A strict-correlation bound on the ground state of three electrons hopping on 12 sites of a face-centred cubic lattice

A finite lattice model has three spin-½ electrons, at most two per site. With coordinates in units of 1/√2, the sites are A (3,3,0), B (2,3,1), C (3,1,2), D (0,2,2), E (2,2,2), F (1,3,2), G (3,3,2), H (2,4,2), J (3,0,3), K (2,1,3), L (3,2,3), M (3,3,4). The Coulomb pair energy 120/r is rounded to w = 120, 85, 69, 60, 54, 45, 42, 40 at squared distances r² = 1, 2, 3, 4, 5, 7, 8, 9. A pair on one site has w = 360. With n_i counting the particles on site i, the Hamiltonian is Ĥ = T + W, where W is the total repulsion and T hops with amplitude −t = −5 along the bonds AB, BE, BF, BG, BH, CE, CJ, CK, CL, DF, EF, EG, EK, EL, FH, GH, GL, JK, KL, LM. E₀ is its lowest eigenvalue.

Bounds are rounded outwards (lower ones down, upper ones up). Gaps come from the printed numbers.

The pair energies are
    A   B   C   D   E   F   G   H   J   K   L   M
A 360 120  60  45  69  60  85  69  40  45  54  42
B     360  69  69 120 120 120 120  45  60  69  54
C         360  54 120  60  85  54 120 120 120  60
D             360  85 120  54  60  45  69  54  45
E                 360 120 120  85  69 120 120  69
F                     360  85 120  45  69  69  60
G                         360 120  54  69 120  85
H                             360  40  54  69  69
J                                 360 120  85  54
K                                     360 120  69
L                                         360 120
M                                             360

Upper bounds. Without hopping, the best configuration (list of occupied sites) is ADJ, with repulsion 45 + 40 + 45 = 130, so E₀ ≤ 130. A trial vector from diagonalizing 792 states of least |S_z| gives E₀ ≤ 125.20, with ⟨n⟩ = A 0.96, B 0.03, C 0.04, D 0.90, E 0.003, F 0.10, G 0.003, H 0.01, J 0.89, K 0.04, L 0.01, M 0.01. Gaps are relative to the 4.80 that hopping gains.

Lower bounds. For any potential u, Ĥ = (T + Σ u_i n_i) + (W − Σ u_i n_i). The first part describes free fermions, and is at least the sum of its lowest filled levels, which are rounded down here. The second is classical, and is at least its minimum over the 352 configurations.
1. Take u = 0. The filled levels sum to −2·20.68 − 12.80 = −54.16. The classical minimum is 130, at ADJ. So E₀ ≥ 75.84 (gap 1028%).
2. Take the mean field of the trial occupations, Σ_{j≠i} w_ij ⟨n_j⟩ + 180⟨n_i⟩, rounded and shifted: u = (119, 97, 90, 120, 87, 90, 55, 34, 111, 90, 53, 0). The filled levels sum to −2·0.49 + 31.63 = 30.65. The classical minimum is 130 − 350 = −220, at ADJ. So E₀ ≥ −189.35 (gap 6553%).
3. Maximize over u, which is Kohn–Sham theory with the strictly correlated functional, and round: u = (0, 22.8, 26.3, 0.7, 48.7, 15.7, 23, 12.9, 1.2, 27, 24.2, 0.9). The filled levels sum to −2·2.39 − 1.49 = −6.27. The classical minimum is 130 − 1.9 = 128.1, at ADJ (tied with ADL, AEJ, AFJ, AHK, AKM, BJM, CDH and DGJ). So E₀ ≥ 121.83 (gap 70%).

Before u is rounded, mixtures of the free ground states and of the classical minima share one density, A 0.73, B 0.15, C 0.07, D 0.56, E 0.02, F 0.20, G 0.04, H 0.12, J 0.81, K 0.07, L 0.06, M 0.18 (uncertified; rounding makes them total 3.01). The determinant of the filled levels is itself a trial state, with energy at most 233.6, which is worse than not hopping at all. The gap of 3.37 has two sources: the trial vector lies 2.60 above step 3's sum of levels and 0.77 above its classical minimum. Eight of the vector's likeliest configurations are
configuration | repulsion W | Σu | W − Σu above its minimum | probability
ADJ | 45 + 40 + 45 = 130 | 1.9 | 0 | 0.764
AFJ | 60 + 40 + 45 = 145 | 16.9 | 0 | 0.086
ADK | 45 + 45 + 69 = 159 | 27.7 | 3.2 | 0.037
ACD | 60 + 45 + 54 = 159 | 27 | 3.9 | 0.036
BDJ | 69 + 45 + 45 = 159 | 24.7 | 6.2 | 0.027
ADL | 45 + 54 + 54 = 153 | 24.9 | 0 | 0.010
ADM | 45 + 42 + 45 = 132 | 1.6 | 2.3 | 0.0094
AHJ | 69 + 40 + 40 = 149 | 14.1 | 6.8 | 0.0063

Changing the hopping, with u optimized anew and each gap relative to that hopping's gain:
t | E₀ ≥, with u = 0 | E₀ ≥, best u | E₀ ≤ | gap
2 | 108.3 | 129.153 | 129.296 | 20%
5 | 75.8 | 121.83 | 125.20 | 70%
8 | 43.3 | 103.03 | 116.48 | 99.48%
20 | −86.6 | −2.31 | 41.64 | 50%
80 | −736.4 | −631.89 | −562.53 | 10%
200 | −2035.8 | −1926.80 | −1849.40 | 3.9%